# A lower bound from separate bonds, with squares for the couplings between them: 6 electrons in 5 orbitals of acrylamide

Acrylamide (C₃H₅NO, SMILES C=CC(N)=O, with its heavy atoms numbered from the left). Bond lengths in Å: C2–C3 1.49; C3–O 1.21. We keep 6 electrons in 5 atom-centred combinations of RHF/6-31G orbitals, and freeze the other 32. They are 1 = p(C3), 2 = p(O), 3 = p(N), 4 = sp(C2→C3), 5 = sp(C3→C2). Only the Coulomb integrals (pp|qq) and the larger exchange integrals (pq|pq) are kept, and the mean field of the others is included in h.

H = Σ h_pq E_pq + ½ Σ (pq|rs) (E_pq E_rs − δ_qr E_ps), where E_pq = a†_p↑ a_q↑ + a†_p↓ a_q↓. It is defined by these rounded integrals, in millihartree, with h_pq = h_qp and (pq|rs) = (qp|rs) = (rs|pq). Any others are zero.
h11 = −2363, h22 = −2149, h33 = −2112, h44 = −2043, h55 = −2526, h12 = −181, h13 = −142, h23 = 24, h45 = −491
(11|11) = 639, (11|22) = 365, (11|33) = 330, (11|44) = 387, (11|55) = 633, (22|22) = 802, (22|33) = 222, (22|44) = 252, (22|55) = 350, (33|33) = 674, (33|44) = 238, (33|55) = 318, (44|44) = 799, (44|55) = 511, (55|55) = 839
(15|15) = 72

Proved bounds are rounded outwards, the gaps between them come from the printed numbers, and a number after “at most” is rounded up. Means, estimates and other approximate numbers below are rounded one at a time, so a list of them can miss its exact total in the last digit, and one that shows as zero may just be small. The bounds and gains that are used to compare choices come from unrounded coefficients, so a proof with rounded ones can differ from them. Choices that are combined are tuned again together, so their gains do not simply add.

The aim is to bound the lowest energy E of 6 electrons from below, while solving nothing larger than two orbitals. Write E12 for E_pq with p = 1 and q = 2, n1 = E11, T12 = E12 + E21, d1 = n1 (n1 − 1)/2 for double occupation, and |X|² = X†X.

An exchange integral K = (pq|pq) contributes −½ K n_p n_q − 2K S_p·S_q + K P_pq to H, where S_p is the spin in orbital p and P_pq = (E_pq² + E_qp²)/2 moves a pair. Between fragments, count its first term as part of the Coulomb repulsion.

## Choosing the fragments

Keep together pairs of orbitals that form bonds in the Hartree–Fock state, and give each fragment the number of electrons that it has there, rounded:
A: orbitals 1 and 2, joined by h12 = −181, with two electrons
B: orbital 3, with two electrons
C: orbitals 4 and 5, joined by h45 = −491, with two electrons
Solving each bond in the mean field of the rest gives occupations near m = (0.7, 1.3, 2, 1, 1). The potential that these put on each orbital from the other fragments is (1644, 1046, 1075.6, 1074.5, 1508.9). Measure each fragment's excess of electrons Q, and each bond's dipole D, from them:
QA = n1 + n2 − 2, QB = n3 − 2, QC = n4 + n5 − 2
DA = (n1 − n2)/2 + 0.3, DC = (n4 − n5)/2

Then, with the mean field's double counting as the constant,
H = −3622.6 + HA + HB + HC + W − 142 T13 + 24 T23 − 144 S1·S5 + 72 P15
HA = −719 n1 − 1103 n2 + 639 d1 + 802 d2 + 365 n1 n2 − 181 T12
HB = −1036.4 n3 + 674 d3
HC = −968.5 n4 − 1017.1 n5 + 799 d4 + 839 d5 + 511 n4 n5 − 491 T45
W = 276 QA QB + 396.5 QA QC − 154 QA DC + 278 QB QC + 108 QB DA − 80 QB DC + 191 QC DA − 112 DA DC

## A trial state

Each bond's lowest singlet comes from a 3 × 3 matrix. With the electrons created in the order of their orbitals, up before down, the fragments' states are close to
φA = 17|20⟩ + 45|↑↓⟩ − 45|↓↑⟩ + 50|02⟩, with ⟨HA⟩ ≈ −1729.0 and ⟨DA²⟩ ≈ 0.30
φB = |2⟩, with ⟨HB⟩ ≈ −1398.8
φC = 42|20⟩ + 50|↑↓⟩ − 50|↓↑⟩ + 44|02⟩, with ⟨HC⟩ ≈ −2314.9 and ⟨DC²⟩ ≈ 0.43
From the unrounded means, their product Φ has an energy of about −9065.3. Mixing in a little of what the couplings do to it, in amounts that are tuned numerically with the whole of H, gives
ψ = (1 + 0.06 DA DC + 0.3 E13 − 0.13 E23) Φ
and summing exactly over its determinants shows that E ≤ −9149.4.

## A first bound

Each T lies between −2 and 2, so the hops between fragments contribute at least −332. Each P_pq − 2 S_p·S_q is at least −1, as its two parts act on different occupations, so the exchange contributes at least −72. W has only cross terms, and since 2xy ≥ −x² − y², it becomes a sum of squares once enough of each Q² and D² is added. What is added is subtracted from that fragment's Hamiltonian. The amounts are tuned numerically. A Q² costs nothing so long as the fragment still prefers its own number of electrons, but a D² costs its mean value, so the tuning keeps those small.

Completing squares exactly, with the last Q eliminated, confirms that
W + 342 QA² + 173 QB² + 491 QC² + 109 DA² + 80 DC² ≥ 0.
Subtract from each fragment's Hamiltonian all the terms that were added for it to complete squares, and also μQ, with μ = −184, which changes nothing as the Q add up to zero. Its lowest levels with each number of electrons, rounded down, are then these.

| fragment | 0 | 1 | 2 | 3 | 4 |
| --- | --- | --- | --- | --- | --- |
| A | −1745.9 | −1715.2 | −1764.3 | −1674.6 | −1752.9 |
| B | −1060.0 | −1393.4 | −1398.8 | none | none |
| C | −2332.0 | −2179.5 | −2349.6 | −1955.5 | −1885.2 |

Adding the lowest of each gives E ≥ −3622.6 − 332 − 72 − 1764.3 − 1398.8 − 2349.6 = −9539.3.

The lower bound is at most 389.9 below the upper bound. Evaluating each nonnegative part in ψ shows where that slack lies.

| part | slack |
| --- | --- |
| the bound on the hops | 196.8 |
| the bound on the exchange | 72.0 |
| the quadratic form | 101.9 |
| fragment A, above its lowest level | 17.2 |
| fragment B, above its lowest level | 0.9 |
| fragment C, above its lowest level | 1.1 |

## What to improve

The couplings lower the energy from Φ to ψ by only about 84.1, as they act at second order, while this bound pays for them at first order. The cure is to use squares whose large part gives zero on Φ.

For the hops, it may help to use each bond's bonding and antibonding orbitals, which are nearly full and nearly empty unless the bond is stretched. Name them after the bond, with a star for antibonding. Before normalizing, simple ones are
A = (3, 4) and A* = (4, −3) on orbitals 1 and 2, with ⟨nA*⟩ ≈ 0.06 in φA
C = (1, 1) and C* = (1, −1) on orbitals 4 and 5, with ⟨nC*⟩ ≈ 0.01 in φC
Between the normalized orbitals, the hops are
−66 T(A, 3) − 128 T(A*, 3)

With the best coefficients, better squares would gain this much (computed, not proved).

| better squares for | gain |
| --- | --- |
| the hops as they stand | 197.8 |
| the hops in terms of bonding and antibonding orbitals | 191.0 |
| the exchange | 56.8 |
| the dipoles | 62.4 |

Combined with the exchange and the dipoles, the two ways of treating the hops would gain about 355.7 and 347.4 in all, when tuned together. Treat the hops as they stand, the exchange and the dipoles.

Besides rounding, two things can make a proof fall short: its tuning leaves safety margins, and it doesn't split a coupling between two fragments if either unrounded part would be under a fifth of it.

## Squares for the charge transfer

Let [Q > 0] and [Q < 0] project on too many and too few electrons in the fragment of orbital p. Removing an electron from p either starts from Q > 0 or ends at Q < 0, so, summing over spin,
|α a_p [Q > 0] + τ a_q|²/α + |α′ a_p† [Q < 0] − τ a_q†|²/α′ = τ T_pq + α n_p [Q > 0] + (τ²/α) n_q + α′ (2 − n_p) [Q < 0] + (τ²/α′)(2 − n_q).
The terms with α and α′ act only on ionized fragments, whose levels have room to come down. A hop's coefficient can be split into a part τ for each of its ends, to use the room in both fragments. With tuned values, and rounding up,
−142 T13 + 305(2 − n3) [QB < 0] + 66.2(2 − n1) ≥ 0
24 T23 + 30.6(2 − n3) [QB < 0] + 18.9(2 − n2) ≥ 0

## Squares for the exchange

The spin S_p of one orbital in a bond turns the bond's singlet into its triplet. So does the anti-Hermitian spin current S_pq − S_qp, where S_pq = ½ a_p† σ a_q with σ the Pauli matrices. A combination Y of the two annihilates the singlet if, apart from its sign, the current's coefficient is the covalent amplitude divided by the sum of the ionic ones. Rounding that gives
Y5 = S5 + 0.58(S45 − S54)

For a spin S_r in another fragment, summing over components, |α Y_p + ½ τ S_r|²/α = τ S_p·S_r + α |Y_p|² + (τ²/4α) S_r², and α can grow until an excited level of p's fragment comes down to its ground state. With tuned values, and rounding up,
−144 S1·S5 + 707|Y5|² + 7.4 S1² ≥ 0

Removing a pair from orbital p, with b_p = a_p↓ a_p↑, either starts from Q > 0 in its fragment or ends at Q < −1. With brackets for the projectors on these, and e_p = 1 − n_p + d_p for an empty orbital, the squares |α b_p [Q > 0] + τ b_q|²/α + |α′ b_p† [Q < −1] + τ b_q†|²/α′ give, after rounding up,
72 P15 + 536 d5 [QC > 0] + 9.7 d1 + 1408 e5 [QC < −1] + 3.7 e1 ≥ 0

## Squares for the dispersion

Give half of each product of two dipoles to each of its bonds. The terms of W with a dipole are then Σ D V, where the fields are
VA = 108 QB + 191 QC − 56 DC
VC = −154 QA − 80 QB − 56 DA
D doesn't vanish on a bond's state φ, but the anti-Hermitian current E_pq − E_qp excites φ in nearly the same way. So R = D + y (E_pq − E_qp) nearly annihilates it, when y minimizes the length of Rφ:
RA = DA − 0.33(E12 − E21), with ⟨|RA|²⟩ ≈ 0.015 in φA
RC = DC − 0.43(E45 − E54), with ⟨|RC|²⟩ ≈ 0.000 in φC
The current drops out of the cross term of the square w |R + V/2w|² = w |R|² + D V + V²/4w, because it commutes with V. That replaces D V by −V²/4w, a polarization energy, and subtracts w |R|² from the bond's Hamiltonian. So w can grow until that brings one of the bond's other levels down to φ. Tuning all the coefficients together gives w = 221 for A and w = 407 for C. What is left of W is its terms with two Q, which we call W′.

## The improved bound

Completing squares exactly, with the last Q eliminated, confirms that
W′ − VA²/884 − VC²/1628 + 247 QA² + 57 QB² + 241 QC² + 5 DA² + 10 DC² ≥ 0.
Subtract from each fragment's Hamiltonian all the terms that were added for it to complete squares, and also μQ, with μ = 34, which changes nothing as the Q add up to zero. Its lowest levels with each number of electrons, rounded down, are then these.

| fragment | 0 | 1 | 2 | 3 | 4 |
| --- | --- | --- | --- | --- | --- |
| A | −1114.3 | −1539.6 | −1844.2 | −1840.4 | −1829.1 |
| B | −831.2 | −1395.0 | −1398.8 | none | none |
| C | −2304.0 | −2112.4 | −2319.7 | −2314.5 | −1857.2 |

Adding the lowest of each gives E ≥ −3622.6 − 1844.2 − 1398.8 − 2319.7 = −9185.3.

The lower bound is at most 35.9 below the upper bound. Evaluating each nonnegative part in ψ shows where that slack lies.

| part | slack |
| --- | --- |
| the squares for T13 | 9.6 |
| the squares for T23 | 2.8 |
| the squares for S1·S5 | 3.3 |
| the squares for P15 | 2.1 |
| the square with RA | 4.6 |
| the square with RC | 1.2 |
| the quadratic form | 5.5 |
| fragment A, above its lowest level | 5.6 |
| fragment B, above its lowest level | 0.6 |
| fragment C, above its lowest level | 0.5 |
| rounding of the total and of the rows above | 0.1 |

## Result

So −9185.3 ≤ E ≤ −9149.4 is proved for this Hamiltonian. The window is 35.9 millihartree wide. Diagonalizing in floating point gives E ≈ −9157.4, which isn't part of the proof.

# The same method for 6 electrons in 5 orbitals of acrylamide with its C2–C3 bond stretched to 1.70 Å

Acrylamide (C₃H₅NO, SMILES C=CC(N)=O, with its heavy atoms numbered from the left), with its C2–C3 bond stretched from 1.49 to 1.70 Å. Bond lengths in Å: C3–O 1.21. We keep 6 electrons in 5 atom-centred combinations of RHF/6-31G orbitals, and freeze the other 32. They are 1 = p(C3), 2 = p(O), 3 = p(N), 4 = sp(C2→C3), 5 = sp(C3→C2). Only the Coulomb integrals (pp|qq) and the larger exchange integrals (pq|pq) are kept, and the mean field of the others is included in h.

H = Σ h_pq E_pq + ½ Σ (pq|rs) (E_pq E_rs − δ_qr E_ps), where E_pq = a†_p↑ a_q↑ + a†_p↓ a_q↓. It is defined by these rounded integrals, in millihartree, with h_pq = h_qp and (pq|rs) = (qp|rs) = (rs|pq). Any others are zero.
h11 = −2340, h22 = −2147, h33 = −2105, h44 = −1923, h55 = −2471, h12 = −176, h13 = −140, h23 = 22, h45 = −354
(11|11) = 645, (11|22) = 367, (11|33) = 332, (11|44) = 348, (11|55) = 616, (22|22) = 807, (22|33) = 222, (22|44) = 237, (22|55) = 345, (33|33) = 678, (33|44) = 223, (33|55) = 314, (44|44) = 743, (44|55) = 453, (55|55) = 790
(15|15) = 70

The aim is to bound the lowest energy E of 6 electrons from below, while solving nothing larger than two orbitals.

## Choosing the fragments

Keep together pairs of orbitals that form bonds in the Hartree–Fock state, and give each fragment the number of electrons that it has there, rounded:
A: orbitals 1 and 2, joined by h12 = −176, with two electrons
B: orbital 3, with two electrons
C: orbitals 4 and 5, joined by h45 = −354, with two electrons
Solving each bond in the mean field of the rest gives occupations near m = (0.7, 1.3, 2, 1, 1). The potential that these put on each orbital from the other fragments is (1593, 1026, 1058, 997.7, 1483.2). Measure each fragment's excess of electrons Q, and each bond's dipole D, from them:
QA = n1 + n2 − 2, QB = n3 − 2, QC = n4 + n5 − 2
DA = (n1 − n2)/2 + 0.3, DC = (n4 − n5)/2

Then, with the mean field's double counting as the constant,
H = −3522.9 + HA + HB + HC + W − 140 T13 + 22 T23 − 140 S1·S5 + 70 P15
HA = −747 n1 − 1121 n2 + 645 d1 + 807 d2 + 367 n1 n2 − 176 T12
HB = −1047 n3 + 678 d3
HC = −925.3 n4 − 987.8 n5 + 743 d4 + 790 d5 + 453 n4 n5 − 354 T45
W = 277 QA QB + 377.75 QA QC − 170.5 QA DC + 268.5 QB QC + 110 QB DA − 91 QB DC + 173.5 QC DA − 125 DA DC

## A trial state

Each bond's lowest singlet comes from a 3 × 3 matrix. With the electrons created in the order of their orbitals, up before down, the fragments' states are close to
φA = 18|20⟩ + 46|↑↓⟩ − 46|↓↑⟩ + 50|02⟩, with ⟨HA⟩ ≈ −1759.8 and ⟨DA²⟩ ≈ 0.31
φB = |2⟩, with ⟨HB⟩ ≈ −1416.0
φC = 38|20⟩ + 50|↑↓⟩ − 50|↓↑⟩ + 42|02⟩, with ⟨HC⟩ ≈ −2029.2 and ⟨DC²⟩ ≈ 0.39
From the unrounded means, their product Φ has an energy of about −8727.9. Mixing in a little of what the couplings do to it, in amounts that are tuned numerically with the whole of H, gives
ψ = (1 + 0.08 DA DC + 0.31 E13 − 0.13 E23) Φ
and summing exactly over its determinants shows that E ≤ −8811.4.

## A first bound

Each T lies between −2 and 2, so the hops between fragments contribute at least −324. Each P_pq − 2 S_p·S_q is at least −1, as its two parts act on different occupations, so the exchange contributes at least −70.

Completing squares exactly, with the last Q eliminated, confirms that
W + 341 QA² + 161 QB² + 411 QC² + 116 DA² + 94 DC² ≥ 0.
Subtract from each fragment's Hamiltonian all the terms that were added for it to complete squares, and also μQ, with μ = −202, which changes nothing as the Q add up to zero. Its lowest levels with each number of electrons, rounded down, are then these.

| fragment | 0 | 1 | 2 | 3 | 4 |
| --- | --- | --- | --- | --- | --- |
| A | −1778.5 | −1749.2 | −1797.0 | −1710.3 | −1786.5 |
| B | −1048.0 | −1410.0 | −1416.0 | none | none |
| C | −2048.0 | −1948.5 | −2067.6 | −1783.8 | −1721.2 |

Adding the lowest of each gives E ≥ −3522.9 − 324 − 70 − 1797 − 1416 − 2067.6 = −9197.5.

The lower bound is at most 386.1 below the upper bound.

| part | slack |
| --- | --- |
| the bound on the hops | 190.1 |
| the bound on the exchange | 70.0 |
| the quadratic form | 105.6 |
| fragment A, above its lowest level | 17.1 |
| fragment B, above its lowest level | 1.0 |
| fragment C, above its lowest level | 2.2 |
| rounding of the total and of the rows above | 0.1 |

## What to improve

The couplings lower the energy from Φ to ψ by only about 83.5, as they act at second order, while this bound pays for them at first order.

For the hops, it may help to use each bond's bonding and antibonding orbitals, which are nearly full and nearly empty unless the bond is stretched. Before normalizing, simple ones are
A = (3, 4) and A* = (4, −3) on orbitals 1 and 2, with ⟨nA*⟩ ≈ 0.06 in φA
C = (1, 1) and C* = (1, −1) on orbitals 4 and 5, with ⟨nC*⟩ ≈ 0.03 in φC
Between the normalized orbitals, the hops are
−66.4 T(A, 3) − 125.2 T(A*, 3)

With the best coefficients, better squares would gain this much (computed, not proved).

| better squares for | gain |
| --- | --- |
| the hops as they stand | 188.2 |
| the hops in terms of bonding and antibonding orbitals | 180.4 |
| the exchange | 50.0 |
| the dipoles | 67.1 |

Combined with the exchange and the dipoles, the two ways of treating the hops would gain about 345.3 and 334.8 in all, when tuned together. Treat the hops as they stand, the exchange and the dipoles.

## Squares for the charge transfer

With tuned values, and rounding up,
−140 T13 + 287(2 − n3) [QB < 0] + 68.3(2 − n1) ≥ 0
22 T23 + 27(2 − n3) [QB < 0] + 18(2 − n2) ≥ 0

## Squares for the exchange

The spin S_p of one orbital in a bond turns the bond's singlet into its triplet. So does the anti-Hermitian spin current S_pq − S_qp, where S_pq = ½ a_p† σ a_q with σ the Pauli matrices. A combination Y of the two annihilates the singlet if, apart from its sign, the current's coefficient is the covalent amplitude divided by the sum of the ionic ones. Rounding that gives
Y5 = S5 + 0.63(S45 − S54)

With tuned values, and rounding up,
−140 S1·S5 + 406|Y5|² + 12.1 S1² ≥ 0

Removing a pair from orbital p, with b_p = a_p↓ a_p↑, either starts from Q > 0 in its fragment or ends at Q < −1. With brackets for the projectors on these, and e_p = 1 − n_p + d_p for an empty orbital, the squares |α b_p [Q > 0] + τ b_q|²/α + |α′ b_p† [Q < −1] + τ b_q†|²/α′ give
70 P15 + 308 d5 [QC > 0] + 16 d1 + 1131 e5 [QC < −1] + 4.4 e1 ≥ 0

## Squares for the dispersion

The terms of W with a dipole are then Σ D V, where the fields are
VA = 110 QB + 173.5 QC − 62.5 DC
VC = −170.5 QA − 91 QB − 62.5 DA
D doesn't vanish on a bond's state φ, but the anti-Hermitian current E_pq − E_qp excites φ in nearly the same way. So R = D + y (E_pq − E_qp) nearly annihilates it, when y minimizes the length of Rφ:
RA = DA − 0.33(E12 − E21), with ⟨|RA|²⟩ ≈ 0.013 in φA
RC = DC − 0.4(E45 − E54), with ⟨|RC|²⟩ ≈ 0.002 in φC
Tuning all the coefficients together gives w = 238 for A and w = 296 for C.

## The improved bound

Completing squares exactly, with the last Q eliminated, confirms that
W′ − VA²/952 − VC²/1184 + 248 QA² + 61 QB² + 228 QC² + 8 DA² + 10 DC² ≥ 0.
Subtract from each fragment's Hamiltonian all the terms that were added for it to complete squares, and also μQ, with μ = 10, which changes nothing as the Q add up to zero. Its lowest levels with each number of electrons, rounded down, are then these.

| fragment | 0 | 1 | 2 | 3 | 4 |
| --- | --- | --- | --- | --- | --- |
| A | −1171.2 | −1585.1 | −1880.4 | −1876.7 | −1866.2 |
| B | −852.0 | −1412.0 | −1416.0 | none | none |
| C | −2023.0 | −1760.2 | −2034.8 | −2031.0 | −1721.2 |

Adding the lowest of each gives E ≥ −3522.9 − 1880.4 − 1416 − 2034.8 = −8854.1.

The lower bound is at most 42.7 below the upper bound.

| part | slack |
| --- | --- |
| the squares for T13 | 10.3 |
| the squares for T23 | 2.9 |
| the squares for S1·S5 | 5.5 |
| the squares for P15 | 2.9 |
| the square with RA | 4.4 |
| the square with RC | 2.6 |
| the quadratic form | 6.0 |
| fragment A, above its lowest level | 5.9 |
| fragment B, above its lowest level | 0.7 |
| fragment C, above its lowest level | 1.5 |

## Result

So −8854.1 ≤ E ≤ −8811.4 is proved for this Hamiltonian. The window is 42.7 millihartree wide. Diagonalizing in floating point gives E ≈ −8820.2, which isn't part of the proof.

# The same method for 6 electrons in 5 orbitals of acrylamide with its C2–C3 bond stretched to 3.25 Å

Acrylamide (C₃H₅NO, SMILES C=CC(N)=O, with its heavy atoms numbered from the left), with its C2–C3 bond stretched from 1.49 to 3.25 Å. Bond lengths in Å: C3–O 1.21. We keep 6 electrons in 5 atom-centred combinations of RHF/6-31G orbitals, and freeze the other 32. They are 1 = p(C3), 2 = p(O), 3 = p(N), 4 = sp(C2→C3), 5 = sp(C3→C2). Only the Coulomb integrals (pp|qq) and the larger exchange integrals (pq|pq) are kept, and the mean field of the others is included in h. Off-diagonal elements of h that are smaller than 20 millihartree are dropped.

H = Σ h_pq E_pq + ½ Σ (pq|rs) (E_pq E_rs − δ_qr E_ps), where E_pq = a†_p↑ a_q↑ + a†_p↓ a_q↓. It is defined by these rounded integrals, in millihartree, with h_pq = h_qp and (pq|rs) = (qp|rs) = (rs|pq). Any others are zero.
h11 = −2206, h22 = −2185, h33 = −2065, h44 = −1360, h55 = −2155, h12 = −171, h13 = −137, h45 = −112
(11|11) = 651, (11|22) = 367, (11|33) = 334, (11|44) = 208, (11|55) = 544, (22|22) = 816, (22|33) = 222, (22|44) = 201, (22|55) = 324, (33|33) = 684, (33|44) = 166, (33|55) = 292, (44|44) = 506, (44|55) = 243, (55|55) = 627
(15|15) = 64

The aim is to bound the lowest energy E of 6 electrons from below, while solving nothing larger than two orbitals.

## Choosing the fragments

Keep together pairs of orbitals that form bonds in the Hartree–Fock state, and give each fragment the number of electrons that it has there, rounded:
A: orbitals 1 and 2, joined by h12 = −171, with two electrons
B: orbital 3, with two electrons
C: orbitals 4 and 5, joined by h45 = −112, with two electrons
Solving each bond in the mean field of the rest gives occupations near m = (0.6, 1.4, 2, 0.9, 1.1). The potential that these put on each orbital from the other fragments is (1418.4, 981.3, 981.8, 738.2, 1344.8). Measure each fragment's excess of electrons Q, and each bond's dipole D, from them:
QA = n1 + n2 − 2, QB = n3 − 2, QC = n4 + n5 − 2
DA = (n1 − n2)/2 + 0.4, DC = (n4 − n5)/2 + 0.1

Then, with the mean field's double counting as the constant,
H = −3166.06 + HA + HB + HC + W − 137 T13 − 128 S1·S5 + 64 P15
HA = −787.6 n1 − 1203.7 n2 + 651 d1 + 816 d2 + 367 n1 n2 − 171 T12
HB = −1083.2 n3 + 684 d3
HC = −621.8 n4 − 810.2 n5 + 506 d4 + 627 d5 + 243 n4 n5 − 112 T45
W = 278 QA QB + 311.25 QA QC − 213.5 QA DC + 229 QB QC + 112 QB DA − 126 QB DC + 97.5 QC DA − 181 DA DC

## A trial state

Each bond's lowest singlet comes from a 3 × 3 matrix. With the electrons created in the order of their orbitals, up before down, the fragments' states are close to
φA = 15|20⟩ + 43|↑↓⟩ − 43|↓↑⟩ + 50|02⟩, with ⟨HA⟩ ≈ −1884.6 and ⟨DA²⟩ ≈ 0.30
φB = |2⟩, with ⟨HB⟩ ≈ −1482.4
φC = 20|20⟩ + 50|↑↓⟩ − 50|↓↑⟩ + 34|02⟩, with ⟨HC⟩ ≈ −1311.5 and ⟨DC²⟩ ≈ 0.22
From the unrounded means, their product Φ has an energy of about −7844.4. Mixing in a little of what the couplings do to it, in amounts that are tuned numerically with the whole of H, gives
ψ = (1 + 0.14 DA DC + 0.31 E13 − 0.12 E23) Φ
and summing exactly over its determinants shows that E ≤ −7921.5.

## A first bound

Each T lies between −2 and 2, so the hops between fragments contribute at least −274. Each P_pq − 2 S_p·S_q is at least −1, as its two parts act on different occupations, so the exchange contributes at least −64.

Completing squares exactly, with the last Q eliminated, confirms that
W + 331 QA² + 50 QB² + 215 QC² + 123 DA² + 162 DC² ≥ 0.
Subtract from each fragment's Hamiltonian all the terms that were added for it to complete squares, and also μQ, with μ = −241, which changes nothing as the Q add up to zero. Its lowest levels with each number of electrons, rounded down, are then these.

| fragment | 0 | 1 | 2 | 3 | 4 |
| --- | --- | --- | --- | --- | --- |
| A | −1825.7 | −1851.5 | −1924.0 | −1847.2 | −1909.3 |
| B | −682.0 | −1374.2 | −1482.4 | none | none |
| C | −1343.7 | −1350.7 | −1357.6 | −1225.0 | −1138.7 |

Adding the lowest of each gives E ≥ −3166.06 − 274 − 64 − 1924 − 1482.4 − 1357.6 = −8268.06.

The lower bound is at most 346.6 below the upper bound.

| part | slack |
| --- | --- |
| the bound on the hops | 154.8 |
| the bound on the exchange | 64.0 |
| the quadratic form | 83.5 |
| fragment A, above its lowest level | 15.7 |
| fragment B, above its lowest level | 18.3 |
| fragment C, above its lowest level | 10.2 |
| rounding of the total and of the rows above | 0.1 |

## What to improve

The couplings lower the energy from Φ to ψ by only about 77.1, as they act at second order, while this bound pays for them at first order.

For the hops, it may help to use each bond's bonding and antibonding orbitals, which are nearly full and nearly empty unless the bond is stretched. Before normalizing, simple ones are
A = (3, 4) and A* = (4, −3) on orbitals 1 and 2, with ⟨nA*⟩ ≈ 0.07 in φA
C = (1, 1) and C* = (1, −1) on orbitals 4 and 5, with ⟨nC*⟩ ≈ 0.18 in φC
Between the normalized orbitals, the hops are
−82.2 T(A, 3) − 109.6 T(A*, 3)

With the best coefficients, better squares would gain this much (computed, not proved).

| better squares for | gain |
| --- | --- |
| the hops as they stand | 154.4 |
| the hops in terms of bonding and antibonding orbitals | 144.6 |
| the exchange | 36.2 |
| the dipoles | 68.7 |

Combined with the exchange and the dipoles, the two ways of treating the hops would gain about 258.6 and 243.3 in all, when tuned together. Treat the hops as they stand, the exchange and the dipoles.

## Squares for the charge transfer

With tuned values, and rounding up,
−137 T13 + 210(2 − n3) [QB < 0] + 89.4(2 − n1) ≥ 0

## Squares for the exchange

The spin S_p of one orbital in a bond turns the bond's singlet into its triplet. So does the anti-Hermitian spin current S_pq − S_qp, where S_pq = ½ a_p† σ a_q with σ the Pauli matrices. A combination Y of the two annihilates the singlet if, apart from its sign, the current's coefficient is the covalent amplitude divided by the sum of the ionic ones. Rounding that gives
Y1 = S1 − 0.66(S12 − S21)
Y5 = S5 + 0.93(S45 − S54)

With tuned values, and rounding up,
−73 S1·S5 + 82.9|Y1|² + 16.1 S5² ≥ 0
−55 S1·S5 + 34.5|Y5|² + 22 S1² ≥ 0

Removing a pair from orbital p, with b_p = a_p↓ a_p↑, either starts from Q > 0 in its fragment or ends at Q < −1. With brackets for the projectors on these, and e_p = 1 − n_p + d_p for an empty orbital, the squares |α b_p [Q > 0] + τ b_q|²/α + |α′ b_p† [Q < −1] + τ b_q†|²/α′ give
64 P15 + 26.6 d5 [QC > 0] + 154 d1 + 448 e5 [QC < −1] + 9.2 e1 ≥ 0

## Squares for the dispersion

The terms of W with a dipole are then Σ D V, where the fields are
VA = 112 QB + 97.5 QC − 90.5 DC
VC = −213.5 QA − 126 QB − 90.5 DA
D doesn't vanish on a bond's state φ, but the anti-Hermitian current E_pq − E_qp excites φ in nearly the same way. So R = D + y (E_pq − E_qp) nearly annihilates it, when y minimizes the length of Rφ:
RA = DA − 0.32(E12 − E21), with ⟨|RA|²⟩ ≈ 0.019 in φA
RC = DC − 0.26(E45 − E54), with ⟨|RC|²⟩ ≈ 0.006 in φC
Tuning all the coefficients together gives w = 230 for A and w = 255 for C.

## The improved bound

Completing squares exactly, with the last Q eliminated, confirms that
W′ − VA²/920 − VC²/1020 + 237 QA² + 87 QB² + 167 QC² + 25 DA² + 16 DC² ≥ 0.
Subtract from each fragment's Hamiltonian all the terms that were added for it to complete squares, and also μQ, with μ = −99, which changes nothing as the Q add up to zero. Its lowest levels with each number of electrons, rounded down, are then these.

| fragment | 0 | 1 | 2 | 3 | 4 |
| --- | --- | --- | --- | --- | --- |
| A | −1374.8 | −1793.9 | −2041.3 | −2037.9 | −1992.4 |
| B | −966.0 | −1479.2 | −1482.4 | none | none |
| C | −1316.8 | −1199.9 | −1331.0 | −1327.6 | −1258.4 |

Adding the lowest of each gives E ≥ −3166.06 − 2041.3 − 1482.4 − 1331 = −8020.76.

The lower bound is at most 99.3 below the upper bound.

| part | slack |
| --- | --- |
| the squares for T13 | 26.8 |
| the squares for S1·S5 | 23.8 |
| the squares for P15 | 16.6 |
| the square with RA | 5.5 |
| the square with RC | 5.1 |
| the quadratic form | 10.3 |
| fragment A, above its lowest level | 5.3 |
| fragment B, above its lowest level | 0.5 |
| fragment C, above its lowest level | 5.3 |
| rounding of the total and of the rows above | 0.1 |

## Result

So, rounding outwards, −8020.8 ≤ E ≤ −7921.5 is proved for this Hamiltonian. The window is 99.3 millihartree wide. Diagonalizing in floating point gives E ≈ −7932.0, which isn't part of the proof.